A four-state model of the spin population of Br in triplet AsBr, bounded by hand

AsBr has a bond of 2.32 Å, with z pointing from As to Br. Take the Coulomb Hamiltonian Ĥ of 12 electrons (56 more are frozen) in 8 orbitals: 13σ² 14σ² 15σ² 7π⁴ 8π² of Hartree–Fock (ROHF) in cc-pVTZ, and the virtual combination closest to the STO-3G space. A is the spin population of Br, n↑ − n↓ on that atom for the largest S_z. Atomic orbitals are the valence STO-3G functions, projected on the active orbitals and Löwdin-orthogonalized.

Keep only the ROHF determinant Φ and the normalized parts 15σ² → 16σ² of ĤΦ, 15σ → 16σ of AΦ and 15σ 7π → 8π 16σ of ĤΦ. In that order, rounding defines a finite model. With rows separated by semicolons, the energy above Φ's, in 0.01 Eh, is
H = [0, 8, 1, 5; 8, 77, −1, 5; 1, −1, 32, 0; 5, 5, 0, 79],
and A = 0.0879 + 0.01B, with
B = [0, 0, 40, 0; 0, 0, −40, 0; 40, −40, 41, 0; 0, 0, 0, 90].
Enclose ⟨B⟩ in the lowest eigenvector ψ of H, whose eigenvalue is E₀. Bounds are rounded outwards.

The bounds on s² and 2sΔ, and the second proof's energy U, are rounded up before they are used. Widths and the percentage come from the printed numbers.

Without its first row and column, H has Gershgorin discs that start at 77 − 1 − 5 = 71, 32 − 1 = 31 and 79 − 5 = 74. By interlacing, its second eigenvalue is at least β = 31. The discs of B give −40 ≤ B ≤ 121. A trial vector with mean energy U and variance σ² is within an angle of ψ whose sine s obeys s² ≤ σ²/(σ² + (β − U)²). If B has mean b and variance Δ² in it, splitting ψ along and across it gives b − 2sΔ − s²(b + 40) ≤ ⟨B⟩ ≤ b + 2sΔ + s²(121 − b).

Φ itself has U = b = 0, σ² = 8² + 1² + 5² = 90 and Δ² = 40² = 1600. So s² ≤ 90/(90 + 31²) ≈ 0.0857, 2sΔ ≤ 23.5, and ⟨B⟩ lies in [−27, 34].

First-order perturbation theory gives (1, −8/77, −1/32, −5/79), and 20 times that rounds to v = (20, −2, −1, −1). Then v·v = 406, Hv = (−22, 2, −10, 11) and Bv = (−40, 40, 839, −90), so U = −445/406 ≈ −1.096059, σ² = 709/406 − U² ≈ 0.54496, b = −1629/406 ≈ −4.012 and Δ² = 715221/406 − b² ≈ 1746. So s² ≤ 0.54496/(0.54496 + 32.096²) ≈ 0.000529, 2sΔ ≤ 1.93, and ⟨B⟩ lies in [−6.0, −2.0].

Correcting each entry but the first by its residual over H_ii − U gives (20, −2 + 0.2/78.1, −1 + 11.1/33.1, −1 − 9.9/80.1), and 5 times that rounds to v = (100, −10, −3, −6). Then v·v = 10145, Hv = (−113, 3, 14, −24) and Bv = (−120, 120, 4277, −540), so U = −11228/10145 ≈ −1.106752, σ² = 13550/10145 − U² ≈ 0.11073, b = −22791/10145 ≈ −2.247 and Δ² = 18613129/10145 − b² ≈ 1830. So s² ≤ 0.11073/(0.11073 + 32.107²) ≈ 0.000108, 2sΔ ≤ 0.890, and ⟨B⟩ lies in [−3.2, −1.3].

A second proof needs no gap. If H + λB − L is positive, its mean in ψ gives λ⟨B⟩ ≥ L − E₀ ≥ L − U, with U = −1.1067 from the last v. Each L is just under the lowest eigenvalue of H + λB, found numerically, at the best of 12 round λ of each sign. For λ = 0.005 and L = −1.1225 that matrix is [1.1225, 8, 1.2, 5; 8, 78.1225, −1.2, 5; 1.2, −1.2, 33.3275, 0; 5, 5, 0, 80.5725]. Eliminating from the last row up, exactly but shown rounded, leaves [0.81222, 7.68972, 1.2; 7.68972, 77.81222, −1.2; 1.2, −1.2, 33.3275], then [0.76901, 7.73293; 7.73293, 77.76901], and finally 0.76901 − 7.73293²/77.76901 ≈ 9×10⁻⁵. All pivots are positive, so ⟨B⟩ ≥ (−1.1225 + 1.1067)/0.005 = −3.16.

For λ = −0.005 and L = −1.097 that matrix is [1.097, 8, 0.8, 5; 8, 78.097, −0.8, 5; 0.8, −0.8, 32.892, 0; 5, 5, 0, 79.647]. Eliminating from the last row up, exactly but shown rounded, leaves [0.78311, 7.68611, 0.8; 7.68611, 77.78311, −0.8; 0.8, −0.8, 32.892], then [0.76366, 7.70557; 7.70557, 77.76366], and finally 0.76366 − 7.70557²/77.76366 ≈ 0.0001. All pivots are positive, so ⟨B⟩ ≤ (−1.097 + 1.1067)/(−0.005) = −1.94.

The second proof's interval is about as wide as the overlap of the first's intervals. Together they put ⟨B⟩ in [−3.16, −2], and this model's ⟨A⟩ in [0.0563, 0.0679]. Diagonalization (uncertified) gives E₀ = −1.1083, a second eigenvalue of 32.0 against β = 31, and ⟨B⟩ = −2.554, of whose size the width is 45%. With all ³A₂ states of these orbitals, ⟨A⟩ would be 0.071; the bounds cover neither the truncation nor the rounding.